Temple and Schur bounds for Fe₄ as a sulfide-bridged chain

Sites 1, 4 are Fe³⁺ (s = 5/2); sites 2, 3 are Fe²⁺ (s = 2). H = Σ J Sᵢ·Sⱼ over 3 bonds (model values, cm⁻¹):
J = 180 on 1–2, 3–4
J = 70 on 2–3
Bound E(S), the lowest energy of total spin S, and find the ground state's spin.

Bounds are rounded outwards (lower ones down, upper ones up), and the squared elements w and the terms of Schur's sum are rounded up. Errors and differences come from the printed numbers.

With S(…) summing spins, H is H₀ = 180 S₁·S₂ + 180 S₃·S₄ plus V = 70 S₂·S₃. If S(1,2) and S(3,4) have spins a and b, H₀ has Kambe's levels ε = 90 a(a+1) + 90 b(b+1) − 2655. Also 70 S₂·S₃ ≥ −70×2×(2 + 1) = −420.

By Weyl, a sector's nth level is at least its nth ε − 420; ρ is this bound for n = 2. Its first Kambe state has ⟨H⟩ = η ≥ E, where each bond of V adds J × projection factors × the dot product of the groups it joins. V's squared elements w to other states follow from 6j symbols, and only nonzero ones are listed. Temple gives E ≥ η − Σw/(ρ − η) if η < ρ. The Schur complement gives E ≥ L if L < ρ and Σ w/(ε − 420 − L) ≤ η − L.

S = 0, 5 multiplets: (a, b) = (1/2, 1/2) at ε = −2520, (3/2, 3/2) at −1980, (5/2, 5/2) at −1080, (7/2, 7/2) at 180, …
  η = −2520 + 70×(−4/3)×(−4/3)×(−3/4) = −7840/3, between −2613.34 and −2613.33, and ρ = −2400.
  To (3/2, 3/2) at −1980: w = 70²×98/9 < 53356
  Temple: E ≥ −2613.34 − 53356/213.33 ≥ −2863.5.
  Schur: L = −2761.1 works, as 53356/361.1 ≤ 147.76 ≤ 147.76.

S = 1, 13 multiplets: (a, b) = (1/2, 1/2) at ε = −2520, (1/2, 3/2) at −2250, (3/2, 1/2) at −2250, (3/2, 3/2) at −1980, …
  η = −2520 + 70×(−4/3)×(−4/3)×(1/4) = −22400/9, between −2488.89 and −2488.88, and ρ = −2670.
  To (1/2, 3/2) at −2250: w = 70²×224/81 < 13551
  To (3/2, 1/2) at −2250: w = 70²×224/81 < 13551
  To (3/2, 3/2) at −1980: w = 70²×490/81 < 29642
  Temple fails, as η ≥ ρ.
  Schur: L = −2790.3 works, as 13551/120.3 + 13551/120.3 + 29642/390.3 ≤ 112.65 + 112.65 + 75.95 = 301.25 ≤ 301.41.

S = 2, 18 multiplets: (a, b) = (1/2, 3/2) at ε = −2250, (3/2, 1/2) at −2250, (3/2, 3/2) at −1980, (1/2, 5/2) at −1800, …
  η = −2250 + 70×(−4/3)×(2/15)×(3/4) = −6778/3, between −2259.34 and −2259.33. The lowest ε is degenerate, so Weyl's E ≥ −2670 stands.

Diagonalization certifies −2691.852 ≤ E(0) ≤ −2691.851. Errors from that upper end, relative to η − E ≈ −2613.33 + 2691.851 = 78.521, with Schur and Ritz keeping the lowest Kambe states exactly:
  Weyl: ≥ −2940 (316%)
  Temple: ≥ −2863.5 (219%)
  1 state: ≥ −2761.1 (88%), ≤ −2613.33 (100%)
  2 states: ≥ −2692.68 (1.1%), ≤ −2689.0 (3.6%)
  3 states: ≥ −2691.854 (<0.01%), ≤ −2691.834 (0.022%)
Second-order perturbation theory, −2613.33 − 53356/540 ≈ −2712.1, is too low by 26% of η − E.

For other spins Weyl gives E(3) ≥ −2400 from (3/2, 3/2), E(4) ≥ −1950 from (3/2, 5/2), E(5) ≥ −1500 from (5/2, 5/2), and no less for the rest. That leaves S = 0 and 1 open. With every sector diagonalized, E(0) ≤ −2691.851 and any other spin has E ≥ −2632.74, so 0 is lowest, by at least 59.111 cm⁻¹.